Casimir bounds for spins 1/2 on a polyhedron of 10 triangles and 2 pentagons

All 10 sites have spin s = 1/2. H = Σ J Sᵢ·Sⱼ over 20 bonds:
J = 2 on 3–4, 4–5, 4–6, 5–9, 6–9, 7–9
J = 1 on 2–3, 2–4, 7–8, 8–9
J = −1 on 1–2, 1–4, 1–6, 3–5, 4–9, 5–6, 5–10, 6–7, 8–10, 9–10
Bound E₀, the lowest of its 1024 energies, by splitting H into solvable pieces.

Bounds are rounded outwards (lower ones down, upper ones up). Gaps, the slack and its shares come from the printed numbers.

If H is a sum of pieces, E₀ is at least the sum of their lowest eigenvalues. S(A) sums the spins on the sites A, so S(A)² = Σ s(s+1) + 2Σ Sᵢ·Sⱼ. Two such spins of sizes a and b, coupled to c (written a ⊗ b → c), have S(A)·S(B) = [c(c+1) − a(a+1) − b(b+1)]/2. Images are under (1 10)(2 8)(3 7)(4 9)(5 6).

Minimizing each bond, E₀ ≥ −10×(1/2)×(1/2) − 4×(1/2)×(1/2 + 1) − 6×2×(1/2)×(1/2 + 1) = −14.5. That would need S₄·S(2,3,5,6) = −4×0.75 = −3, below its minimum −1.5.

A star is a site with some of its neighbours. A linear program shares the couplings among stars:
  2 S₄·S(3,5,6) ≥ −2×(1/2)×(3/2 + 1) = −2.5; likewise S₉·S(5,6,7)
  S₂·S(3,4) ≥ −(1/2)×(1 + 1) = −1; likewise S₈·S(7,9)
  −S₁·S₂ ≥ −(1/2)×(1/2) = −0.25; likewise S₈·S₁₀
  −S₁·S₄ ≥ −(1/2)×(1/2) = −0.25; likewise S₉·S₁₀
  −S₁·S₆ ≥ −(1/2)×(1/2) = −0.25; likewise S₅·S₁₀
  −S₃·S₅ ≥ −(1/2)×(1/2) = −0.25; likewise S₆·S₇
  −S₄·S₉ ≥ −(1/2)×(1/2) = −0.25
  −S₅·S₆ ≥ −(1/2)×(1/2) = −0.25
So E₀ ≥ −2×2.5 − 2×1 − 2×0.25 − 2×0.25 − 2×0.25 − 2×0.25 − 0.25 − 0.25 = −9.5. No weights do better: ⟨Sᵢ·Sⱼ⟩ = 0.25 on 1–2, 1–4, 1–6, 3–5, 4–9, 5–6, 5–10, 6–7, 8–10, 9–10; −0.75 on 2–3, 4–6, 5–9, 7–8; −0.25 on 2–4, 3–4, 4–5, 6–9, 7–9, 8–9 obeys all such inequalities at this energy. But it makes S(2,3,4)² = 2.25 + 2×(−0.75 − 2×0.25) = −0.25, below its minimum 0.75.

Adding triangles and tetrahedra:
  S₄·S(3,5,6) ≥ −(1/2)×(3/2 + 1) = −1.25; likewise S₉·S(5,6,7)
  0.5 S(2,3,4)² ≥ 0.5×(1/2)×(3/2) = 0.375; likewise S(7,8,9)²
  S₄·S(5,6) ≥ −(1/2)×(1 + 1) = −1; likewise S₉·S(5,6)
  −S₁·S₂ ≥ −(1/2)×(1/2) = −0.25; likewise S₈·S₁₀
  −S₁·S₄ ≥ −(1/2)×(1/2) = −0.25; likewise S₉·S₁₀
  −S₁·S₆ ≥ −(1/2)×(1/2) = −0.25; likewise S₅·S₁₀
  −S₃·S₅ ≥ −(1/2)×(1/2) = −0.25; likewise S₆·S₇
  −S₄·S₉ ≥ −(1/2)×(1/2) = −0.25
  −S₅·S₆ ≥ −(1/2)×(1/2) = −0.25
Pairs in several pieces get their full J: 2×1 = 2 on 3–4, 4–5, 4–6 (and pairs equivalent by symmetry). Subtract the squares' s(s+1) terms, 3×0.75 = 2.25. So E₀ ≥ −2×1.25 + 2×0.375 − 2×1 − 2×0.25 − 2×0.25 − 2×0.25 − 2×0.25 − 0.25 − 0.25 − 2.25 = −8.5. Bicliques such as S(4,5)·S(3,6,9) gain nothing.

S(A)², S(B)² and S(A)·S(B) commute, so mixed pieces are solvable too, bonded or not:
  −S₁·S(2,4,6) + 0.25 S(2,4,6)² is least at 1/2 ⊗ 1/2 → 1: −0.25 + 0.25×0.75 = −0.0625 [2 images]
  1.5 S₄·S(3,5,6) + 0.25 S(3,5,6)² is least at 1/2 ⊗ 3/2 → 1: 1.5×(−1.25) + 0.25×3.75 = −0.9375 [2 images]
  0.25 S(2,3,4)² ≥ 0.25×(1/2)×(3/2) = 0.1875; likewise S(7,8,9)²
  −0.5 S₅·S(7,8) + 0.25 S(7,8)² is least at 1/2 ⊗ 0 → 1/2: −0.5×0 + 0.25×0 = 0 [2 images]
  −1.5 S₃·S₅ ≥ −1.5×(1/2)×(1/2) = −0.375; likewise S₆·S₇
  0.5 S₄·S₅ ≥ −0.5×(1/2)×(1/2 + 1) = −0.375; likewise S₆·S₉
  −S₄·S₉ ≥ −(1/2)×(1/2) = −0.25
  −2 S₅·S₆ ≥ −2×(1/2)×(1/2) = −0.5
Pairs in several pieces get their full J: 2×0.5 = 1 on 2–3, 2–4; 0.5 − 0.5 = 0 on 2–6, 3–6; 1.5 + 0.5 = 2 on 3–4, 4–5, 4–6; 0.5 − 1.5 = −1 on 3–5; 2×0.5 − 2 = −1 on 5–6 (and pairs equivalent by symmetry). Subtract the squares' s(s+1) terms, 5.5×0.75 = 4.125. So E₀ ≥ −2×0.0625 − 2×0.9375 + 2×0.1875 − 2×0.375 − 2×0.375 − 0.25 − 0.5 − 4.125 = −8.

Any state's mean energy bounds E₀ from above. A collinear state with 3, 5, 6, 7 down frustrates 1–6, 2–4, 5–10, 8–9 and gives −6×0.5 − 10×0.25 + 4×0.25 = −4.5. In a coupled state Sᵢ acts as gᵢS(A) (projection theorem), with g = 1 at first. Joining A to B adds the energy K times the product S(A)·S(B), where K = Σ J gᵢgⱼ over the bonds between them:
  Align S(1,2) to 1: g = 1/2, inner bonds −1×0.25 = −0.25.
  Align S(3,5,6) to 3/2: g = 1/3, inner bonds −2×1×0.25 = −0.5.
  Align S(8,9,10) to 3/2: g = 1/3, inner bonds 1×0.25 − 2×1×0.25 = −0.25.
  S₇ with S(8,9,10), 1/2 ⊗ 3/2 → 1: product (2 − 0.75 − 3.75)/2 = −1.25, K = 1×(1/3) + 2×(1/3) = 1, energy −1.25; g scales by (0.75 − 1.25)/2 = −1/4 and 5/4.
  S₄ with S(7,8,9,10), 1/2 ⊗ 1 → 3/2: product (3.75 − 0.75 − 2)/2 = 0.5, K = −1×(5/12) = −5/12, energy −5/24; g scales by (0.75 + 0.5)/3.75 = 1/3 and 2/3.
  S(3,5,6) with S(4,7,8,9,10), 3/2 ⊗ 3/2 → 0: product (0 − 3.75 − 3.75)/2 = −3.75, K = 3×2×(1/3)×(1/3) + 2×2×(5/18)×(1/3) − 1×(5/18)×(1/3) − 1×(−1/6)×(1/3) = 1, energy −3.75.
So E₀ ≤ −2×0.25 − 0.5 − 1.25 − 5/24 − 3.75 = −149/24, with S = 1 carried by S(1,2).

method | certified E₀ | relative gap to −6.8963
20 bonds | ≥ −14.5000 | 110%
+ 190 stars | ≥ −9.5000 | 38%
+ 13 triangles and tetrahedra | ≥ −8.5000 | 23%
+ 21 bicliques | ≥ −8.5000 | 23%
14 pieces as above | ≥ −8.0000 | 16%
best mixed pieces found (0.6 s) | ≥ −7.6456 | 11%
SDP, ⟨O†O⟩ ≥ 0 for O linear in the spins (25 moments, <0.1 s) | ≥ −14.0097 | 103%
SDP, O quadratic (355 moments, 0.2 s) | ≥ −6.9489 | 0.76%
collinear | ≤ −4.5000 | 35%
coupled | ≤ −6.2083 | 10%
diagonalization (blocks ≤ 90, <0.1 s) | −6.8964 to −6.8963 | 0

Uncertified ⟨Sᵢ·Sⱼ⟩, averaged over images, in the ground state (coupled state in brackets): 0.217 (0.250) on 1–2, 0.087 (0.125) on 1–4, 0.010 (−0.174) on 1–6, −0.551 (−0.208) on 2–3, 0.159 (0.125) on 2–4, −0.290 (−0.417) on 3–4, 0.194 (0.229) on 3–5, −0.484 (−0.382) on 4–5, −0.388 (−0.382) on 4–6, 0.222 (0.208) on 4–9, 0.225 (0.250) on 5–6. The last split's slack, −6.8963 + 8 = 1.1037, divides among its pieces by how far their means in that state (from unrounded correlations) exceed their minima:
piece | mean | minimum | share with images
−S₁·S(2,4,6) + 0.25 S(2,4,6)² | 0.09 | −0.0625 | 28%
0.5 S₄·S₅ | −0.242 | −0.375 | 24%
−1.5 S₃·S₅ | −0.291 | −0.375 | 15%
−0.5 S₅·S(7,8) + 0.25 S(7,8)² | 0.080 | 0 | 14%
0.25 S(2,3,4)² | 0.221 | 0.1875 | 6%
1.5 S₄·S(3,5,6) + 0.25 S(3,5,6)² | −0.908 | −0.9375 | 5%
−2 S₅·S₆ | −0.451 | −0.5 | 4%
−S₄·S₉ | −0.222 | −0.25 | 3%
Rounding makes the shares total 99%.

Diagonalization finds S = 0 for the ground state, not the coupled state's 1. It puts other total spins, led by 1, above −6.8312, so at least 0.0651 higher.